Local-energy lower bounds in the ¹Pᵉ sector of the two-electron ion with Z = 1.5

Two electrons move in continuous space around a fixed nucleus of charge 1.5. In atomic units,
H = p₁²/2 + p₂²/2 − 1.5/r₁ − 1.5/r₂ + 1/r₁₂.
The ¹Pᵉ sector has L = 1, even parity and symmetry in the positions of 1 and 2. It has no s orbitals, so its continuum starts at E∞ = −0.28125, the 2p energy of the one-electron ion. Bound the bottom E₁ of its spectrum from below without knowing any higher level, with gaps relative to the binding energy B = E∞ − E₁.

Bounds and the final range are rounded outwards (lower ends down, upper ends up). Gaps come from the printed numbers.

Barta's inequality. Every function of the sector with L_z = 1 is A times a function of r₁, r₂, r₁₂, with wⱼ = xⱼ + iyⱼ and A = w₁z₂ − z₁w₂. Exchange symmetry forces a node on r₁ = r₂. Take φ = N exp(−S) with N = A(r₂² − r₁²), which needn't be normalizable. Writing ψ = φf gives ⟨H⟩ = ∫ |φ|² Σᵢ|∇ᵢf|²/(2mᵢ) + ⟨Hφ/φ⟩, so E₁ is at least the infimum of the local energy Hφ/φ = V + Σᵢ(ΔᵢS − |∇ᵢS|² + 2∇ᵢS·∇ᵢN/N)/(2mᵢ), as the kinetic energy annihilates N. The poles of the potential V cancel if S's slope in each distance is exactly that pair's reduced mass times its attraction, divided by 1 plus the order of N's zero where that pair meets, here 1 × 1.5/2 and −0.5 × 1/3. That gives S₀ = 0.75r₁ + 0.75r₂ − (1/6)r₁₂ and, with θᵢ the angle at particle i,
Hφ/φ = −85/144 + 0.125 cos θ₁ + 0.125 cos θ₂ + 1.5/(r₁ + r₂),
whose last term is positive and vanishes far out. The rest is least on a straight line, since a stationary triangle would need all three cosines' coefficients to share a strict sign. With particle 1, 2 or 3 in the middle it is −85/144, −85/144 or −49/144, so E₁ ≥ −85/144. Dropping the repulsion gives −0.40625, which is better. From above, 142 Hylleraas terms give E₁ ≤ −0.3055959, which sets the scale B ≈ 0.02435.

Cubic corrections. Take S = S₀ + P/(ℓ² + r₁² + r₂²) with ℓ = 20, where the cubic P leaves those slopes unchanged wherever two particles meet. Hφ/φ is concave in P, so the best P solves a convex problem. Its terms were dropped one at a time, always the one least missed on a sample of triangles. The table admits them in the reverse order, and gives the best bound so far:
term added | E₁ ≥ | gap/B
(r₁ + r₂)(r₁r₂ − r₁₂²) | −0.528 | 9.1
(r₁³ + r₂³) | −0.431 | 5.2
r₁₂² | −0.3879 | 3.4
r₁₂³ | −0.3593 | 2.2
[r₁r₂(r₁ + r₂ − r₁₂) + r₁₂(r₁² + r₂²)/2] | −0.3547 | 2.0
(r₁² + r₂²) | −0.3547 | 2.0
With all the terms, ℓ = 4 gives −0.3727, ℓ = 9 gives −0.3597 and ℓ = 50 gives −0.3764.

Certificates. Clearing denominators turns Hφ/φ − E into a polynomial of degree 12, and its Bernstein coefficients are checked to be nonnegative on boxes of size and shape that cover all triangles, however large. With P's coefficients rounded, which can cost a little,
P = −0.25(r₁³ + r₂³) − 0.08(r₁ + r₂)(r₁r₂ − r₁₂²) proves E₁ ≥ −0.431;
P = 1.8r₁₂² − 0.4(r₁³ + r₂³) − 0.064(r₁ + r₂)(r₁r₂ − r₁₂²) proves E₁ ≥ −0.3886;
P = 2.2r₁₂² − 0.54(r₁³ + r₂³) − 0.079r₁₂³ − 0.16(r₁ + r₂)(r₁r₂ − r₁₂²) proves E₁ ≥ −0.3616. On a few triangles, the local energy of S₀ compares as follows with that for the last P, whose three parts use the unrounded slopes:
r₁, r₂, r₁₂ | Hφ/φ for S₀ | S's three slopes | V | terms linear in S | quadratic term | Hφ/φ
7, 14, 7 | −0.519 | 0.601, 0.327, −0.0640 | −0.179 | 0.151 | −0.256 | −0.284
7, 14, 14 | −0.378 | 0.616, 0.321, 0.00268 | −0.250 | 0.202 | −0.243 | −0.291
7, 35, 28 | −0.555 | 0.712, 0.0807, 0.0207 | −0.2214 | 0.2030 | −0.2442 | −0.2626
7, 35, 42 | −0.305 | 0.783, 0.0588, 0.0312 | −0.233 | 0.225 | −0.335 | −0.343
21, 28, 35 | −0.385 | 0.438, 0.196, 0.0872 | −0.096429 | 0.032901 | −0.159137 | −0.222665
42, 56, 70 | −0.400 | 0.455, 0.188, 0.0865 | −0.0482 | 0.0145 | −0.1650 | −0.1987

What holds the cubic bound down at ℓ = 20. The dual optimum (uncertified) is a distribution over the triangles where Hφ/φ is least, here with r₁ ≤ r₂. Each row merges nearby triangles and shows the heaviest:
weight | r₁, r₂, r₁₂
33% | infinitely large, as ≈ 0 : 1.00 : 1.00 (flat)
33% | 28, 101, 125
22% | 1.73, 8.92, 7.19 (flat)
12% | 8.8, 8.8, 17.6 (flat)
< 1% | all others

Higher degrees. Take S = S₀ + P/(ℓ² + r₁² + r₂²)ⁿ, with P of degree 2n + 1 and ℓ from a coarse scan:
n | coefficients | ℓ | E₁ ≥ | gap/B | seconds
1 | 6 | 20 | −0.3547 | 2.0 | 0.9
2 | 23 | 20 | −0.30929 | 0.15 | 4
3 | 55 | 10 | −0.306408 | 0.033 | 20
4 | 106 | 10 | −0.3056869 | 0.0037 | 60
So −0.3056869 ≤ E₁ ≤ −0.3055959. The binding energy lies between 0.0243459 and 0.0244369.